A ladder of bounds on the lowest ¹A₁, ³B₂ and ¹B₂ levels of HeH₄⁴⁺ (twisted bow tie, R = 2 bohr)

Two electrons move in the continuum around fixed nuclei: the equilateral triangles He–H(1)–H(2) and He–H(3)–H(4), of side R, point in opposite directions from He, in perpendicular planes, where R = 2. In atomic units Ĥ = h₁ + h₂ + 1/r₁₂, with h = −∇²/2 − 2/r_He − 1/r_H(1) − 1/r_H(2) − 1/r_H(3) − 1/r_H(4). Energies omit the nuclear repulsion, 2·1/2 + 4·2/2 + 4·1/3.742 ≈ 6.069. The point group is D2d, with He at (0, 0, 0) and H(1) at (0.71, −0.71, 1.73) and the others placed by symmetry. In each of the sectors ¹A₁ (totally symmetric), ³B₂ (transforming like z) and ¹B₂, the levels are E₀ ≤ E₁ ≤ …, with each multiplet counted once. Enclose E₀.

Bounds are rounded outwards (lower ones and ρ down, upper ones up). Percentage gaps come from the printed numbers.

The simplest bound unites the centres. With the hydrogen-like g_A = −∇²/2 − 6/r_A, h = (1/3)g_He + (1/6)g_H(1) + (1/6)g_H(2) + (1/6)g_H(3) + (1/6)g_H(4), so dropping the repulsion and filling each g's shells gives at least −36 for singlets (1s²) and −22.5 for triplets (1s 2s). The states of h below −0.85 are counted by the eigenvalues above 1 of its Birman–Schwinger kernel. Expanding that in 1925 Sturmians, with a bound on the rest, shows that eigenvalue number 28 is at most 0.98, so there are only 27: 6×a₁ + 6×b₂ + 6×e + 2×b₁ + a₂. Gaussian orbitals |i⟩ approximate those, and 2×e + 2×a₁ + 2×b₂ + b₁ more allow for correlation. Bounds on their residuals prove h ≥ Σ eᵢ|i⟩⟨i| − 0.85(1 − P), where P projects on all 36. These are the main ones used below, with their radius about the centre of charge, their mean inverse distance from each kind of centre (which shows where they sit) and their e:

orbital | √⟨r²⟩ | ⟨1/r_He⟩ | ⟨1/r_H(1)⟩ | e
1a₁ | 0.874 | 1.99 | 0.51 | −4.011
1b₂ | 1.92 | 0.63 | 0.61 | −2.697
2a₁ | 2.15 | 0.76 | 0.59 | −2.419
3a₁ | 2.5 | 0.53 | 0.40 | −1.661
2b₂ | 2.9 | 0.52 | 0.42 | −1.493
3b₂ | 2.9 | 0.43 | 0.37 | −1.441
4b₂ | 3.4 | 0.35 | 0.35 | −1.151

¹A₁ has 8·9/2 (a₁⊗a₁) + 8·9/2 (b₂⊗b₂) + 8·9/2 (e⊗e) + 3·4/2 (b₁⊗b₁) + 1·2/2 (a₂⊗a₂) = 115 configurations. ³B₂ has 8·8 (a₁⊗b₂) + 8·7/2 (e⊗e) + 3·1 (b₁⊗a₂) = 95 configurations. ¹B₂ has 8·8 (a₁⊗b₂) + 8·9/2 (e⊗e) + 3·1 (b₁⊗a₂) = 103 configurations. Without repulsion a configuration has its bare energy, the sum of its e. A state with an electron outside P is only known to lie above −4.011 − 0.85 = −4.861, a ceiling on every bound from these orbitals. Bazley's projection restores part of the repulsion: by Cauchy–Schwarz, 1/r₁₂ is at least the operator that is (Q r₁₂ Q)⁻¹ on a set Q of configurations and 0 elsewhere, so that replacement lowers every level.

Alone in Q, a configuration is lifted by 1/⟨r₁₂⟩, which is less than its true ⟨1/r₁₂⟩, while the others stay at their bare energies. The lowest few are:

sector | configuration | bare | ⟨r₁₂⟩ | bare + 1/⟨r₁₂⟩ | ⟨1/r₁₂⟩
¹A₁ | (1a₁)² | −4.011 − 4.011 = −8.022 | 1.104 | −7.12 | 1.24
¹A₁ | 1a₁ 2a₁ | −4.011 − 2.419 = −6.430 | 2.123 | −5.96 | 0.685
¹A₁ | 1a₁ 3a₁ | −4.011 − 1.661 = −5.672 | 2.465 | −5.27 | 0.509
¹A₁ | (1b₂)² | −2.697 − 2.697 = −5.394 | 2.449 | −4.99 | 0.571
³B₂ | 1a₁ 1b₂ | −4.011 − 2.697 = −6.708 | 2.099 | −6.23 | 0.548
³B₂ | 1a₁ 2b₂ | −4.011 − 1.493 = −5.504 | 2.774 | −5.14 | 0.456
³B₂ | 1a₁ 3b₂ | −4.011 − 1.441 = −5.452 | 2.809 | −5.10 | 0.415
³B₂ | 1a₁ 4b₂ | −4.011 − 1.151 = −5.162 | 3.294 | −4.86 | 0.345
¹B₂ | 1a₁ 1b₂ | −4.011 − 2.697 = −6.708 | 1.844 | −6.17 | 0.677
¹B₂ | 1a₁ 2b₂ | −4.011 − 1.493 = −5.504 | 2.711 | −5.14 | 0.537
¹B₂ | 1a₁ 3b₂ | −4.011 − 1.441 = −5.452 | 2.796 | −5.09 | 0.434
¹B₂ | 1a₁ 4b₂ | −4.011 − 1.151 = −5.162 | 3.292 | −4.86 | 0.348

With Q made of all configurations of the lowest orbitals (31 s in all), each sector's first two levels are bounded as follows:

orbitals | size of Q in ¹A₁ | E₀ ≥ | E₁ ≥ | size of Q in ³B₂ | E₀ ≥ | E₁ ≥ | size of Q in ¹B₂ | E₀ ≥ | E₁ ≥
1 | 1 | −7.117 | −6.430 | 0 | −6.708 | −5.504 | 0 | −6.708 | −5.504
2 | 2 | −7.112 | −6.430 | 1 | −6.232 | −5.504 | 1 | −6.166 | −5.504
3 | 4 | −7.079 | −5.893 | 2 | −6.222 | −5.504 | 2 | −6.164 | −5.504
5 | 5 | −7.074 | −5.891 | 2 | −6.222 | −5.504 | 3 | −6.162 | −5.504
8 | 10 | −7.066 | −5.889 | 4 | −6.220 | −5.504 | 6 | −6.156 | −5.504
11 | 16 | −7.062 | −5.888 | 10 | −6.205 | −5.162 | 12 | −6.133 | −5.162
17 | 31 | −7.053 | −5.867 | 22 | −6.203 | −5.129 | 26 | −6.132 | −5.101
27 | 67 | −7.049 | −5.865 | 53 | −6.200 | −5.117 | 59 | −6.125 | −5.085
31 | 88 | −7.020 | −5.833 | 72 | −6.195 | −5.109 | 79 | −6.119 | −5.078
36 | 115 | −7.009 | −5.829 | 95 | −6.192 | −5.104 | 103 | −6.113 | −5.067

For a normalized ψ of K symmetrized correlated Gaussians, λ = ⟨Ĥ⟩ is an upper bound and r = (Ĥ − λ)ψ is the residual. If λ < ρ ≤ E₁, then (Ĥ − E₀)(Ĥ − ρ) ≥ 0, which gives Temple's E₀ ≥ λ − ‖r‖²/(ρ − λ). Even with half its kinetic energy, h is certified to stay above −6.8. So with T the electrons' kinetic energy and any s > 0, Ĥ + c ≥ (T + s)/2 for c = 13.6 + s/2. Dividing the product by Ĥ + c discounts the residual's short wavelengths, and gives the weighted bound E₀ ≥ λ − μ(ρ + c)/(ρ − λ) for a certified μ ≥ 2⟨r|(T + s)⁻¹|r⟩. Both norms are rounded up far enough to cover the rounding of λ.

¹A₁ has ρ = −5.829, s = 2 and c = 14.6:

K | λ | ‖r‖² | μ | Temple's bound | weighted bound | seconds
2 | −6.834 | 6.52 | 0.197 | −13.33 | −8.554 | 0.08
4 | −6.892 | 4.48 | 0.0814 | −11.11 | −7.564 | 0.2
8 | −6.923 | 3.35 | 0.0221 | −9.99 | −7.101 | 0.5
16 | −6.9303 | 1.46 | 0.00374 | −8.26 | −6.9601 | 1.3
32 | −6.93178 | 0.582 | 0.000433 | −7.460 | −6.93523 | 3.4
64 | −6.931932 | 0.214 | 4.04×10⁻⁵ | −7.126 | −6.932254 | 12
128 | −6.9319449 | 0.0793 | 4.53×10⁻⁶ | −7.0039 | −6.9319810 | 50

In the last row ρ − λ = 1.1029449, so the weighted bound subtracts 4.53×10⁻⁶·8.771/1.1029449 ≤ 0.0000361.

³B₂ has ρ = −5.104, s = 5 and c = 16.1:

K | λ | ‖r‖² | μ | Temple's bound | weighted bound | seconds
2 | −6.068 | 4.74 | 0.159 | −10.99 | −7.882 | 0.07
4 | −6.145 | 3.36 | 0.0511 | −9.38 | −6.685 | 0.2
8 | −6.172 | 1.97 | 0.0144 | −8.02 | −6.321 | 0.4
16 | −6.1787 | 1.10 | 0.00294 | −7.21 | −6.2088 | 1.1
32 | −6.18003 | 0.465 | 0.000494 | −6.613 | −6.18508 | 3.4
64 | −6.180241 | 0.213 | 5.91×10⁻⁵ | −6.379 | −6.180845 | 13
128 | −6.1802647 | 0.0836 | 7.15×10⁻⁶ | −6.2580 | −6.1803378 | 57

In the last row ρ − λ = 1.0762647, so the weighted bound subtracts 7.15×10⁻⁶·10.996/1.0762647 ≤ 0.0000731.

¹B₂ has ρ = −5.067, s = 5 and c = 16.1:

K | λ | ‖r‖² | μ | Temple's bound | weighted bound | seconds
2 | −5.975 | 5.20 | 0.166 | −11.71 | −7.993 | 0.1
4 | −6.056 | 3.67 | 0.0541 | −9.77 | −6.660 | 0.3
8 | −6.077 | 2.40 | 0.0213 | −8.46 | −6.310 | 0.6
16 | −6.0878 | 1.27 | 0.00424 | −7.34 | −6.1337 | 1.8
32 | −6.08959 | 0.540 | 0.000641 | −6.618 | −6.09651 | 5.4
64 | −6.089863 | 0.242 | 7.42×10⁻⁵ | −6.327 | −6.090664 | 15
128 | −6.089892 | 0.0758 | 1.08×10⁻⁵ | −6.1640 | −6.090009 | 49

In the last row ρ − λ = 1.022892, so the weighted bound subtracts 1.08×10⁻⁵·11.033/1.022892 ≤ 0.000117.

Here are the lower bounds together. In brackets is each one's gap to the best upper bound, relative to the ionization energy (the ion's ground energy, from a separate trial function, less this level's upper bound: −4.008 + 6.931 = 2.923 for ¹A₁, −4.008 + 6.180 = 2.172 for ³B₂, −4.008 + 6.089 = 2.081 for ¹B₂).

method | ¹A₁ | ³B₂ | ¹B₂
united centres | −36 (994%) | −22.5 (751%) | −36 (1437%)
bare | −8.022 (37%) | −6.708 (24%) | −6.708 (30%)
Bazley, one configuration | −7.117 (6.3%) | −6.232 (2.4%) | −6.166 (3.7%)
Bazley, 36 orbitals | −7.009 (2.6%) | −6.192 (0.54%) | −6.113 (1.1%)
Temple | −7.0039 (2.5%) | −6.2580 (3.6%) | −6.1640 (3.6%)
weighted | −6.9319810 (0.0012%) | −6.1803378 (0.0034%) | −6.090009 (0.0056%)
E₀ ∈ | [−6.9319810, −6.9319449] | [−6.1803378, −6.1802647] | [−6.090009, −6.089892]

³B₂ − ¹A₁ is in [0.7516071, 0.7517163], and the first row whose bound on ³B₂ proves that order is "bare". ¹B₂ − ¹A₁ is in [0.8419359, 0.8420890], and the first row whose bound on ¹B₂ proves that order is "bare". Adding at least 6.069 for the centres puts ¹A₁ above −0.863, at least 1.984 above separated ground-state He + H⁺ + H⁺ + H⁺ + H⁺ (at most −(2 − 5/16)² ≤ −2.847, by a screened 1s² trial function). Adding at least 6.069 for the centres puts ³B₂ above −0.112, at least 2.388 above separated ground-state He⁺ + H + H⁺ + H⁺ + H⁺ (−2 − 1/2 = −2.5). The lowest triplet is ³B₂, as the same methods give ³A₁ ≥ −5.948, ³E ≥ −5.774, ³B₁ ≥ −5.048 and at least −4.861 in every other sector. The last trial functions have these means, which are not bounds (Σ runs over the electrons, and equivalent centres are averaged):

state | kinetic energy | r₁₂ | 1/r₁₂ | Σ1/r_He | Σ1/r_H(1)
¹A₁ | 2.933 | 1.42 | 0.938 | 3.349 | 1.026
³B₂ | 2.741 | 2.28 | 0.500 | 2.488 | 1.111
¹B₂ | 2.884 | 2.11 | 0.561 | 2.562 | 1.103